Gap of an XYZ ferromagnet at its factorizing field on the cubic lattice

Spins ½ sit on the cubic lattice (each site has 6 neighbours). H sums a term h over the bonds: P + Q, where P projects on 3|↑↑⟩ − 4|↓↓⟩ and Q on the singlet. Bound the least nonzero level Δ in the limit of large tori.

All bounds are rounded outwards (lower ones down, upper ones up). The percentage width comes from the printed bounds.

In Pauli matrices, h = 1/2 − (49/100)XX′ − (1/100)YY′ − (7/100)(Z + Z′). The two uniform products of |↑⟩ ± (√3/2)|↓⟩ have zero energy, and overlap by 1/7 per site. This H also governs the second moments of a random circuit of Haar gates on sites of dimension 7.

Upper bounds. Call one ground state's spin 0 and the orthogonal spin 1. Then h gives 01 the energy 49/50 and 11 the energy 1/25, with amplitude −1/50 for 01 ↔ 10 and −2√3/25 for 01 ↔ 11. Waves of a few flips become orthogonal to both ground states on large tori. One flip spread evenly over all sites costs 6 × 24/25 = 144/25. The normalized uniform waves of one flip and two on bonds have the matrix [[144/25,−12/25], [−12/25,246/25]], whose lowest level gives Δ ≤ 5.705. Bloch waves of all configurations within 1, 2 moves of one flip (4, 28 per cell, 0.05 s) give 5.705, 5.704, and 98.6% of the best one's weight is on single flips. Allowing up to 4 moves gains nothing in the first 4 digits.

Lower bounds come from H² ≥ γH. In H², products of disjoint bonds are ≥ 0, and adjacent ones obey {h,h′} ≥ −c(h + h′), with c set by the worse parity sector of three spins:
on ↑↑↑, ↓↓↑, ↓↑↓, ↑↓↓: h + h′ = [[36,−24,0,−24], [−24,57,−25,0], [0,−25,50,−25], [−24,0,−25,57]]/50, {h,h′} = [[648,−1032,1200,−1032], [−1032,1600,−1425,1201], [1200,−1425,1250,−1425], [−1032,1201,−1425,1600]]/2500, c = 7/50
Also h² = h. So each bond is left with γ = 1 − 10 × 0.14 ≈ −0.40, which proves nothing.

Knabe's argument squares the star of bonds at each site, which counts each adjacent pair once and each h² twice. The star of 6 has gap ≥ 0.974. Then each bond is left with γ = 0.974 + 0.974 − 1, and Δ ≥ 0.948.
The squares of bonds have gap (50 − 7√2)/25 ≥ 1.604. Square each instead, correct the count of h², and pay c for the adjacent pairs left over. Then each bond is left with γ = 4 × 1.604 − 3 − 2 × 0.14, and Δ ≥ 3.136.

A semidefinite program instead splits H² − γH, sharing out its nearby products and each P and Q among clusters so that every cluster's operator is ≥ 0:
clusters added | shapes so far | unknown weights | Δ ≥ | seconds
three connected sites | 2 | 4 | fails (≈ −0.40) | 0.01
a site with its neighbours and all their mutual bonds | 3 | 8 | 0.948 | 0.09
loops of 4 sites | 4 | 12 | 3.45 | 0.1
all connected sets of 4 | 10 | 48 | 3.46 | 0.2
all connected sets of 5 | 33 | 297 | 4.09 | 0.9
two loops with a common bond, up to 7 sites | 35 | 325 | 5.646 | 1
Without the products of disjoint bonds, the last row would give 0.947.

So 5.646 ≤ Δ ≤ 5.704, a width of 1.0% of the upper bound.